Five quantum particles joined as a tree with four leaves: bounds from springs

Five distinguishable particles of mass 1, except that number 5 has mass 2, move in the three-dimensional continuum at zero total momentum. They are bonded along 15, 25, 35, 45, and H = Σpᵢ²/2mᵢ + Σ_bonds v(r), with ħ = 1. Bound the ground-state energy E for v = −1/r and v = r.

Bounds are rounded outwards (lower ones down, upper ones up), and the constants in their formulas in the safe direction. Percentages come from the printed numbers.

If the kinetic energy is at least Σap², with each p conjugate to its bond, then E is at least the sum of the lowest levels e(a) of ap² + v. The naive split divides each particle's 1/2m equally among its bonds. Any springs kr²/2 on the bonds give a split that wastes nothing: if their ground state has ⟨r²⟩ = (3/2)D on a bond, then a = kD²/2 and p = Σₗ⟨rₗ·r⟩pₗ/⟨r²⟩ (optimized Hall–Post). In the tables D, a and e are rounded down in turn, and sums count each bond of a row. For k = 1 the normal modes' z = ω² solve (z − 1)³(z − 3) = 0, and are 1, 1, 1, 3, so Σω = ΣD ≈ 4.732.
bonds | naive a | D | a
15, 25, 35, 45 | 1/2 + 1/16 = 9/16 | 1.1830127 | 0.6997595

For v = −1/r, scaling gives e(a) = −0.25/a. The best springs obey k ∝ 1/D^(3/2), solved by iteration (0.04 s) and rounded.
bond | naive e | e at k = 1 | tuned k | D | a | e
15 (×4) | −0.4445 | −0.357266 | 1 | 1.18301 | 0.69975 | −0.357271
Summing over bonds gives E ≥ −1.7780 (naive), −1.429064 (k = 1) and −1.429084 (tuned k). Parabolas α + 0.032 kr²/2 that touch v lie above it, so envelope theory gives Σα + (3/2)Σω ≤ −1.9048 + 7.0981 × √0.032, and E ≤ −0.6350. A Gaussian with variances sD has ⟨H⟩ ≤ 1.7746/s − 2.9343/√s, so E ≤ −1.2129 at s = 1.46. Write it as exp(−ρ²/4s). Any function of this hyperradius ρ sees at most −0.59154∇² − 9.5135/ρ in 12 dimensions, the operator that reproduces those terms, so E ≤ −1.2644. On a tree, a product of two-body ground states has no cross terms, so E ≤ 4 e(3/4) ≤ −1.3333. A sum of 50 Gaussians reaches −1.4118 (5.3 s).
Thus −1.429064 ≤ E ≤ −1.4118. Relative to the best upper bound, the three splits fall short by 26%, 1.2% and 1.2%, and the envelope misses by 55%. As all bonds are alike, tuning the springs gains nothing.

For v = r, scaling gives e(a) ≥ 2.3381 a^(1/3). The best springs obey k ∝ 1/√D, solved by iteration (0.04 s) and rounded.
bond | naive e | e at k = 1 | tuned k | D | a | e
15 (×4) | 1.9300 | 2.0757705 | 1 | 1.1830127 | 0.6997595 | 2.0757705
Summing over bonds gives E ≥ 7.7200 (naive), 8.3030820 (k = 1) and 8.3030820 (tuned k). Parabolas α + 0.682 kr²/2 that touch v lie above it, so envelope theory gives Σα + (3/2)Σω ≤ 2.9326 + 7.0981 × √0.682, and E ≤ 8.7945. A Gaussian with variances sD has ⟨H⟩ ≤ 1.77452/s + 6.94265 √s, so E ≤ 8.3269 at s = 0.639. Functions of its hyperradius see at most −0.591507∇² + 2.04632 ρ in 12 dimensions, so E ≤ 8.3193. On a tree, a product of two-body ground states has no cross terms, so E ≤ 4 e(3/4) ≤ 8.4973, as e(1) ≤ 2.33811. A sum of 50 Gaussians reaches 8.3045 (1.4 s).
Thus 8.3030820 ≤ E ≤ 8.3045. Relative to the best upper bound, the three splits fall short by 7.0%, 0.017% and 0.017%, and the envelope misses by 5.9%. As all bonds are alike, tuning the springs gains nothing.